Anticommuting sets for the Ising model in a tilted field on an infinite chain with third-neighbour bonds

Each site has a spin ½ with Pauli matrices X, Y, Z, and a string is a product of these. H is the sum of h over all shifts of the site numbers. Enclose the ground-state energy per site, e₀, for
  (a) h = −Z₁Z₂ − 3Z₁Z₄ − 3X₁ − Z₁
  (b) h = −4Z₁Z₂ − 3Z₁Z₄ − X₁ − 2Z₁
  (c) h = −Z₁Z₂ − Z₁Z₄ − X₁ − Z₁
  (d) h = 2Z₁Z₂ + 2Z₁Z₄ − 3X₁ − Z₁

Bounds are rounded outwards (lower ones down, upper ones up). Percentages come from the rounded numbers as printed.

(a) Giving each term its own lowest eigenvalue, e₀ ≥ −8. After averaging the state over shifts, a string and its shifts have the same mean. These terms anticommute:
  Z₁Z₂ with X₁, X₂
  Z₁Z₄ with X₁, X₄
  X₁ with Z₁
A sum Σ aP of mutually anticommuting strings squares to Σ a², so it is at least −√(Σ a²). Splitting the terms into such groups,
  −3X₁ − 3Z₁Z₄ ≥ −√(9 + 9) = −3√2
  −Z₁ − Z₁Z₂ ≥ −2 (term by term)
and e₀ ≥ −2 − 3√2 ≥ −6.2427.

Putting a = ⟨P⟩ gives Σ⟨P⟩² ≤ 1 on any such set. These inequalities can be added with weights, even where the sets overlap. The weighted sets
  1 × {X₁, Z₁}
  1 × {Z₁Z₂, X₁}
  3 × {Z₁Z₄, X₁}
add up to ⟨Z₁Z₂⟩² + 3⟨Z₁Z₄⟩² + 5⟨X₁⟩² + ⟨Z₁⟩² ≤ 5. By Cauchy–Schwarz, with each squared coupling divided by its coefficient in that sum,
  ⟨h⟩² ≤ 5·(1 + 9/3 + 9/5 + 1) = 34,
so e₀ ≥ −√34 ≥ −5.8310.

For an upper bound, take these blocks side by side (unnormalized, with Z = 1 on ↑), repeated every two sites:
  6|↑⟩ + |↓⟩ on site 1, with ⟨X₁⟩ = 12/37, ⟨Z₁⟩ = 35/37
  6|↑⟩ + |↓⟩ on site 2, with ⟨X₂⟩ = 12/37, ⟨Z₂⟩ = 35/37
A term's mean is the product of its parts' means in the blocks. The terms of h and of its shift by 1 give e₀ ≤ [−(35/37)·(35/37) − 3·(35/37)·(35/37) − 3·(12/37) − 35/37 − (35/37)·(35/37) − 3·(35/37)·(35/37) − 3·(12/37) − 35/37]/2 = −7527/1369 ≤ −5.4981.

Hence −5.8310 ≤ e₀ ≤ −5.4981, a gap of 6.1% of the trial energy's depth below the spectrum's mean (at 0). A ring of 12 sites gives −5.503 (uncertified).

(b) Term by term, e₀ ≥ −10. Grouping the terms,
  −X₁ − 4Z₁Z₂ ≥ −√(1 + 16) = −√17
  −2Z₁ − 3Z₁Z₄ ≥ −5 (term by term)
and e₀ ≥ −5 − √17 ≥ −9.1232.

The weighted sets
  2 × {X₁, Z₁}
  4 × {Z₁Z₂, X₁}
  3 × {Z₁Z₄, X₁}
add up to 4⟨Z₁Z₂⟩² + 3⟨Z₁Z₄⟩² + 9⟨X₁⟩² + 2⟨Z₁⟩² ≤ 9. By Cauchy–Schwarz,
  ⟨h⟩² ≤ 9·(16/4 + 9/3 + 1/9 + 4/2) = 82,
so e₀ ≥ −√82 ≥ −9.0554.

For an upper bound, take the state with Z₁ = Z₂ = 1, repeated every two sites. Only products of the fixed strings have nonzero means, so ⟨Z₁Z₂⟩ = ⟨Z₁Z₄⟩ = ⟨Z₂Z₃⟩ = ⟨Z₂Z₅⟩ = 1, ⟨X₁⟩ = ⟨X₂⟩ = 0. The terms of h and of its shift by 1 give e₀ ≤ [−4 − 3 − 2 − 4 − 3 − 2]/2 = −9.

Hence −9.0554 ≤ e₀ ≤ −9, a gap of 0.62% of the trial energy's depth below the spectrum's mean (at 0). A ring of 12 sites gives −9.031.

(c) Term by term, e₀ ≥ −4. Grouping the terms,
  −X₁ − Z₁ ≥ −√(1 + 1) = −√2
  −Z₁Z₂ − Z₁Z₄ ≥ −2 (term by term)
and e₀ ≥ −2 − √2 ≥ −3.4143.

The weighted sets
  1 × {X₁, Z₁}
  1 × {Z₁Z₂, X₁}
  1 × {Z₁Z₄, X₁}
add up to ⟨Z₁Z₂⟩² + ⟨Z₁Z₄⟩² + 3⟨X₁⟩² + ⟨Z₁⟩² ≤ 3. By Cauchy–Schwarz,
  ⟨h⟩² ≤ 3·(1 + 1 + 1/3 + 1) = 10,
so e₀ ≥ −√10 ≥ −3.1623.

For an upper bound, start from the state with Z₁ = Z₂ = 1, repeated every two sites. With c = cos θ and s = sin θ, U = exp(iθG/2) has U†PU = cP + i·sPG if P anticommutes with G. Apply U, with all its repeats, in turn for
  G = Y₁, c₁ = 40/41, s₁ = −9/41
  G = Y₂, c₂ = 40/41, s₂ = −9/41
Only products of the fixed strings have nonzero means in the starting state, so ⟨Z₁Z₂⟩ = ⟨Z₁Z₄⟩ = ⟨Z₂Z₃⟩ = ⟨Z₂Z₅⟩ = c₁c₂ = 1600/1681, ⟨X₁⟩ = −s₁ = 9/41, ⟨Z₁⟩ = c₁ = 40/41, ⟨X₂⟩ = −s₂ = 9/41, ⟨Z₂⟩ = c₂ = 40/41. The terms of h and of its shift by 1 give e₀ ≤ [−1600/1681 − 1600/1681 − 9/41 − 40/41 − 1600/1681 − 1600/1681 − 9/41 − 40/41]/2 = −5209/1681 ≤ −3.0987.

Hence −3.1623 ≤ e₀ ≤ −3.0987, a gap of 2.1% of the trial energy's depth below the spectrum's mean (at 0). A ring of 12 sites gives −3.100.

(d) Term by term, e₀ ≥ −8. Grouping the terms,
  −3X₁ + 2Z₁Z₂ ≥ −√(9 + 4) = −√13
  −Z₁ + 2Z₁Z₄ ≥ −3 (term by term)
and e₀ ≥ −3 − √13 ≥ −6.6056.

The weighted sets
  1 × {X₁, Z₁}
  2 × {Z₁Z₂, X₁}
  2 × {Z₁Z₄, X₁}
add up to 2⟨Z₁Z₂⟩² + 2⟨Z₁Z₄⟩² + 5⟨X₁⟩² + ⟨Z₁⟩² ≤ 5. By Cauchy–Schwarz,
  ⟨h⟩² ≤ 5·(4/2 + 4/2 + 9/5 + 1) = 34,
so e₀ ≥ −√34 ≥ −5.8310.

For an upper bound, take these blocks side by side, repeated every two sites:
  |↑⟩ + 5|↓⟩ on site 1, with ⟨X₁⟩ = 5/13, ⟨Z₁⟩ = −12/13
  6|↑⟩ + |↓⟩ on site 2, with ⟨X₂⟩ = 12/37, ⟨Z₂⟩ = 35/37
The terms of h and of its shift by 1 give e₀ ≤ [2·(−12/13)·(35/37) + 2·(−12/13)·(35/37) − 3·(5/13) + 12/13 + 2·(35/37)·(−12/13) + 2·(35/37)·(−12/13) − 3·(12/37) − 35/37]/2 = −169/37 ≤ −4.5675.

Hence −5.8310 ≤ e₀ ≤ −4.5675, a gap of 28% of the trial energy's depth below the spectrum's mean (at 0). A ring of 12 sites gives −4.578.